Smearing bounds for an electron gas

Point charges Z fill space on a rigid background of charge density −3/(4πr_s³), with Coulomb forces, in Hartree units. We bound the ground-state energy per particle, ε, at r_s = 0.8, 6, 30 and 80.

Species | Fixed share | Z | Principal masses | Statistics
A | 1 | 1 | 1, 1, 2 | Fermi, two flavours

Bounds are rounded outwards (lower ones down, upper ones up) unless marked "about". Gaps come from the printed numbers.

Following Lieb and Narnhofer, smear each charge over a radius R, with a share Q(y) of it within yR. By Newton's theorem that lowers the repulsion, and with the self-energies Z²α/R added the electrostatic energy is positive. Here α = (1 + ∫₀¹Q²/y² dy)/2. The background costs ZβR²/(2r_s³) more, with β = ∫₀¹y² dQ. The best R = r_s∛(Zα/β) bounds the potential energy by −cZ^(5/3)/r_s, where c = (3/2)∛(α²β).

(a) The density ∝ y³(1 + 4y³)(1 − y²) has Q = (132/97)y⁶ − (99/97)y⁸ + (352/97)y⁹ − (288/97)y¹¹, so Q²/y² = (17424/9409)y¹⁰ − (26136/9409)y¹² + (92928/9409)y¹³ + (9801/9409)y¹⁴ − (145728/9409)y¹⁵ + (123904/9409)y¹⁶ + (57024/9409)y¹⁷ − (202752/9409)y¹⁸ + (82944/9409)y²⁰. Then 2α = 1 + 1584/9409 − 26136/122317 + 46464/65863 + 3267/47045 − 9108/9409 + 123904/159953 + 3168/9409 − 202752/178771 + 27648/65863 = 1602018396/1382793685, and β = 99/97 − 396/485 + 288/97 − 3168/1261 = 4167/6305. So ∛(α/β) = 0.9570 and c ≤ 0.9080.

(b) The density ∝ (1 − y²)³/y² has Q = (35/16)y − (35/16)y³ + (21/16)y⁵ − (5/16)y⁷, so Q²/y² = 1225/256 − (1225/128)y² + (2695/256)y⁴ − (455/64)y⁶ + (791/256)y⁸ − (105/128)y¹⁰ + (25/256)y¹². Then 2α = 1 + 1225/256 − 1225/384 + 539/256 − 65/64 + 791/2304 − 105/1408 + 25/3328 = 5098/1287, and β = 35/48 − 21/16 + 15/16 − 35/144 = 1/9. So ∛(α/β) = 2.612 and c ≤ 1.1373.

(c) The density ∝ y²(1 + 5y²)(1 − y³) has Q = (56/81)y⁵ + (200/81)y⁷ − (35/81)y⁸ − (140/81)y¹⁰, so Q²/y² = (3136/6561)y⁸ + (22400/6561)y¹⁰ − (3920/6561)y¹¹ + (40000/6561)y¹² − (29680/6561)y¹³ + (1225/6561)y¹⁴ − (56000/6561)y¹⁵ + (9800/6561)y¹⁶ + (19600/6561)y¹⁸. Then 2α = 1 + 3136/59049 + 22400/72171 − 980/19683 + 40000/85293 − 2120/6561 + 245/19683 − 3500/6561 + 9800/111537 + 19600/124659 = 3228242800/2727414261, and β = 40/81 + 1400/729 − 28/81 − 350/243 = 458/729. So ∛(α/β) = 0.9803 and c ≤ 0.9056.

The uniform ball has α = β = 3/5 and c = 9/10, the best of these. Ideal Fermi seas, with the masses' geometric mean, bound the kinetic energy by about 0.87700/r_s². From above, fermions take the best of a Fermi sea, a polarized one and a polarized determinant of Gaussians on a bcc lattice.

r_s | 0.8 | 6 | 30 | 80
ε ≥, (a) | 0.235 | −0.1270 | −0.02930 | −0.01122
ε ≥, (b) | −0.052 | −0.1652 | −0.03694 | −0.01408
ε ≥, (c) | 0.238 | −0.1266 | −0.02922 | −0.01119
ε ≥, uniform balls | 0.245 | −0.1257 | −0.02903 | −0.01112
ε ≤ | 0.804 (sea) | −0.0565 (polarized) | −0.02151 (crystal) | −0.00928 (crystal)
best gap/(0.9/r_s) | 50% | 46% | 25% | 16%